Onsager's bound for 38 ions in a round harmonic trap

38 classical point ions move in three dimensions: 6 of kind A (charge q = 1, stiffness s = 1), 12 of kind B (charge q = 1, stiffness s = 3) and 20 of kind C (charge q = 1, stiffness s = 6). A pair at distance r has the energy qq′/r, and the trap gives each particle qsρ²/2, where ρ is its distance from the centre. Enclose the lowest energy E₀.

Bounds are rounded outwards (lower ones down, upper ones up). Percentage gaps come from the printed bounds.

Onsager's idea is to smear each charge over a ball of radius a. By Newton's theorem that can only lower the repulsions, and it adds the self-energy 3q²/(5a). The result is a charged fluid, whose energy is convex in its density, so it can't lie below the fluid's equilibrium.

The fluid. A layer that encloses the charge y balances at ρ³ = y/s, and adds (3/2)(sy²)^(1/3) per unit charge, whose integral is 0.9(sy⁵)^(1/3). Stiffer kinds lie inside, with empty gaps between them.
kind | y | ρ | energy
C | 0 to 20 | 0 to 1.494 | 241.00
B | 20 to 32 | 1.882 to 2.201 | 227.39
A | 32 to 38 | 3.175 to 3.362 | 96.27
The total is 564.66.

Smearing also raises a particle's trap energy by (3/10)qsa². The two costs are least at a³ = q/s, when the ball has the fluid's density, and then total 0.9q²/a. The table uses the unrounded a.
kind | a | cost each | cost in all
A | 1 | 0.9 | 5.40
B | 0.6934 | 1.29802 | 15.58
C | 0.5503 | 1.63541 | 32.71
Subtracting 53.69 gives E₀ ≥ 510.97.

The best of 300 numerical descents gives 510.97 ≤ E₀ ≤ 518.42. Its particles lie at these ρ:
kind | fluid | crystal | 2a | median distance to the nearest particle of any kind
A | 3.17–3.36 | 6 at 3.16–3.19 | 2.00 | 2.02
B | 1.88–2.20 | 12 at 1.99–2.00 | 1.39 | 1.18
C | 0.00–1.49 | 1 at 0.02, 19 at 1.05–1.21 | 1.10 | 0.89

Overlapping balls account for 1.4% of the gap (uncertified, from unrounded values): 22 BC pairs within 1.24, the closest at 1.12 (under 0.1%) and 53 CC pairs within 1.10, the closest at 0.86 (1.4%). The rest is the smeared crystal's energy above the fluid's. Relative to the correlation energy, 46.24, by which the crystal undercuts the 564.66 of the fluid, the gap is 16%. Other shapes, each at its best size, do no better:
smearing | lower bound | gap
hollow spheres | 508.2 | 22%
Gaussian clouds | 509.14 | 20%
balls of one radius, 0.617 | 509.20 | 20%

By the virial theorem the trap holds a third of E₀, so in any ground state its energy is between 170.32 and 172.81.